A ground-state mean from energy bounds: a multi-spin Ising model in a transverse field on two triangles that share a side

Each site has a spin ½ with Pauli matrices X, Y, Z, and a string is a product of these. Enclose ⟨O⟩ in any ground state, for
  (a) H = −Z₁Z₂Z₃ − Z₂Z₃Z₄ − 4X₁ − 4X₂ − 4X₃ − 4X₄
    O = X₁ + X₂ + X₃ + X₄
  (b) H = −Z₁Z₂Z₃ − Z₂Z₃Z₄ − 5X₁ − 5X₂ − 5X₃ − 5X₄
    O = X₁ + X₂ + X₃ + X₄
  (c) H = Z₁Z₂Z₃ + Z₂Z₃Z₄ − 3X₁ − 2X₂ − 2X₃ − 3X₄
    O = −Z₂Z₃Z₄
  (d) H = −Z₁Z₂Z₃ − Z₂Z₃Z₄ − X₁ − X₂ − X₃ − X₄
    O = X₁ + X₂ + X₃ + X₄

Bounds are rounded outwards (lower ones down, upper ones up). Percentages come from the rounded numbers as printed.

(a) For an upper bound, take the state with X₁ = X₂ = X₃ = X₄ = 1. Only products of the fixed strings have nonzero means, so ⟨Z₁Z₂Z₃⟩ = ⟨Z₂Z₃Z₄⟩ = 0. This gives ⟨H⟩ = −4 − 4 − 4 − 4 = −16.

If K = H + λO has ⟨K⟩ ≥ L in every state, then in a ground state λ⟨O⟩ is at least L minus the trial energy.

For λ = 2, K = −Z₁Z₂Z₃ − Z₂Z₃Z₄ − 2X₁ − 2X₂ − 2X₃ − 2X₄. On any set of mutually anticommuting strings P, Σ⟨P⟩² ≤ 1, because the operator Σ⟨P⟩P has the mean Σ⟨P⟩² and squares to that same number. These inequalities can be added with weights. The weighted sets
  1 × {Z₁Z₂Z₃, X₁}
  1 × {Z₁Z₂Z₃, X₂}
  1 × {Z₂Z₃Z₄, X₃}
  1 × {Z₂Z₃Z₄, X₄}
add up to 2⟨Z₁Z₂Z₃⟩² + 2⟨Z₂Z₃Z₄⟩² + ⟨X₁⟩² + ⟨X₂⟩² + ⟨X₃⟩² + ⟨X₄⟩² ≤ 4. By Cauchy–Schwarz, with each squared coupling divided by its coefficient in that sum,
  ⟨K⟩² ≤ 4·(1/2 + 1/2 + 4 + 4 + 4 + 4) = 68,
so ⟨O⟩ ≥ (−√68 + 16)/2 ≥ 3.876.

From above we keep the trivial ⟨O⟩ ≤ 4.

Hence 3.876 ≤ ⟨O⟩ ≤ 4.000, which is 1.6% of [−4, 4]. Numerically (uncertified) ⟨O⟩ ≈ 3.979.

(b) For an upper bound, take the state with X₁ = X₂ = X₃ = X₄ = 1. Then ⟨Z₁Z₂Z₃⟩ = ⟨Z₂Z₃Z₄⟩ = 0. This gives ⟨H⟩ = −5 − 5 − 5 − 5 = −20.

For λ = 3, K = −Z₁Z₂Z₃ − Z₂Z₃Z₄ − 2X₁ − 2X₂ − 2X₃ − 2X₄. The weighted sets
  1 × {Z₁Z₂Z₃, X₁}
  1 × {Z₁Z₂Z₃, X₂}
  1 × {Z₂Z₃Z₄, X₃}
  1 × {Z₂Z₃Z₄, X₄}
add up to 2⟨Z₁Z₂Z₃⟩² + 2⟨Z₂Z₃Z₄⟩² + ⟨X₁⟩² + ⟨X₂⟩² + ⟨X₃⟩² + ⟨X₄⟩² ≤ 4. By Cauchy–Schwarz,
  ⟨K⟩² ≤ 4·(1/2 + 1/2 + 4 + 4 + 4 + 4) = 68,
so ⟨O⟩ ≥ (−√68 + 20)/3 ≥ 3.917.

From above we keep the trivial ⟨O⟩ ≤ 4.

Hence 3.917 ≤ ⟨O⟩ ≤ 4.000, which is 1.0% of [−4, 4]. Numerically ⟨O⟩ ≈ 3.987.

(c) For an upper bound, take these blocks side by side (unnormalized, with Z = 1 on ↑):
  6|↑↑↑⟩ + 7|↑↑↓⟩ + 7|↑↓↑⟩ + 6|↑↓↓⟩ + 7|↓↑↑⟩ + 6|↓↑↓⟩ + 6|↓↓↑⟩ + 7|↓↓↓⟩ on sites 1, 2 and 3, with ⟨X₁⟩ = ⟨X₂⟩ = ⟨X₃⟩ = 84/85, ⟨Z₂Z₃⟩ = 0, ⟨Z₁Z₂Z₃⟩ = −13/85
  |↑⟩ + |↓⟩ on site 4, with ⟨X₄⟩ = 1, ⟨Z₄⟩ = 0
A term's mean is the product of its parts' means in the blocks. This gives ⟨H⟩ = −13/85 − 3·(84/85) − 2·(84/85) − 2·(84/85) − 3 = −856/85 ≤ −10.0705.

For λ = 1, K = Z₁Z₂Z₃ − 3X₁ − 2X₂ − 2X₃ − 3X₄. The weighted sets
  3 × {Z₁Z₂Z₃, X₁}
  2 × {Z₁Z₂Z₃, X₂}
  2 × {Z₁Z₂Z₃, X₃}
  3 × {X₄}
add up to 7⟨Z₁Z₂Z₃⟩² + 3⟨X₁⟩² + 2⟨X₂⟩² + 2⟨X₃⟩² + 3⟨X₄⟩² ≤ 10. By Cauchy–Schwarz,
  ⟨K⟩² ≤ 10·(1/7 + 9/3 + 4/2 + 4/2 + 9/3) = 710/7,
so ⟨O⟩ ≥ (−√(710/7) + 10.0705) ≥ −0.001.

For λ = −3/2, K = Z₁Z₂Z₃ + (5/2)Z₂Z₃Z₄ − 3X₁ − 2X₂ − 2X₃ − 3X₄. The weighted sets
  3 × {Z₁Z₂Z₃, X₁}
  2 × {Z₂Z₃Z₄, X₂}
  2 × {Z₂Z₃Z₄, X₃}
  3 × {Z₂Z₃Z₄, X₄}
add up to 3⟨Z₁Z₂Z₃⟩² + 7⟨Z₂Z₃Z₄⟩² + 3⟨X₁⟩² + 2⟨X₂⟩² + 2⟨X₃⟩² + 3⟨X₄⟩² ≤ 10. By Cauchy–Schwarz,
  ⟨K⟩² ≤ 10·(1/3 + (25/4)/7 + 9/3 + 4/2 + 4/2 + 9/3) = 4715/42,
so ⟨O⟩ ≤ (√(4715/42) − 10.0705)/(3/2) ≤ 0.350.

Hence −0.001 ≤ ⟨O⟩ ≤ 0.350, which is 18% of [−1, 1]. Numerically ⟨O⟩ ≈ 0.143.

(d) For an upper bound, start from the state with X₁ = X₂ = X₃ = X₄ = 1. With c = cos θ and s = sin θ, U = exp(iθG/2) has U†PU = cP + i·sPG if P anticommutes with G. Apply U in turn for
  G = Z₂Z₃Y₄, c₁ = 24/25, s₁ = 7/25
  G = Y₁Z₂Z₃, c₂ = 24/25, s₂ = 7/25
Only products of the fixed strings have nonzero means in the starting state, so ⟨Z₁Z₂Z₃⟩ = s₂ = 7/25, ⟨Z₂Z₃Z₄⟩ = s₁ = 7/25, ⟨X₁⟩ = c₂ = 24/25, ⟨X₂⟩ = ⟨X₃⟩ = c₁c₂ = 576/625, ⟨X₄⟩ = c₁ = 24/25. This gives ⟨H⟩ = −7/25 − 7/25 − 24/25 − 576/625 − 576/625 − 24/25 = −4.3232.

For λ = 1/2, K = −Z₁Z₂Z₃ − Z₂Z₃Z₄ − (1/2)X₁ − (1/2)X₂ − (1/2)X₃ − (1/2)X₄. The weighted sets
  1 × {Z₁Z₂Z₃, X₁}
  1 × {Z₁Z₂Z₃, X₂}
  1 × {Z₂Z₃Z₄, X₃}
  1 × {Z₂Z₃Z₄, X₄}
add up to 2⟨Z₁Z₂Z₃⟩² + 2⟨Z₂Z₃Z₄⟩² + ⟨X₁⟩² + ⟨X₂⟩² + ⟨X₃⟩² + ⟨X₄⟩² ≤ 4. By Cauchy–Schwarz,
  ⟨K⟩² ≤ 4·(1/2 + 1/2 + (1/4)/1 + (1/4)/1 + (1/4)/1 + (1/4)/1) = 8,
so ⟨O⟩ ≥ (−√8 + 4.3232)/(1/2) ≥ 2.989.

For λ = −3/2, K = −Z₁Z₂Z₃ − Z₂Z₃Z₄ − (5/2)X₁ − (5/2)X₂ − (5/2)X₃ − (5/2)X₄. The weighted sets
  1 × {Z₁Z₂Z₃, X₁}
  1 × {Z₁Z₂Z₃, X₂}
  1 × {Z₂Z₃Z₄, X₃}
  1 × {Z₂Z₃Z₄, X₄}
add up to 2⟨Z₁Z₂Z₃⟩² + 2⟨Z₂Z₃Z₄⟩² + ⟨X₁⟩² + ⟨X₂⟩² + ⟨X₃⟩² + ⟨X₄⟩² ≤ 4. By Cauchy–Schwarz,
  ⟨K⟩² ≤ 4·(1/2 + 1/2 + (25/4)/1 + (25/4)/1 + (25/4)/1 + (25/4)/1) = 104,
so ⟨O⟩ ≤ (√104 − 4.3232)/(3/2) ≤ 3.917.

Hence 2.989 ≤ ⟨O⟩ ≤ 3.917, which is 12% of [−4, 4]. Numerically ⟨O⟩ ≈ 3.651.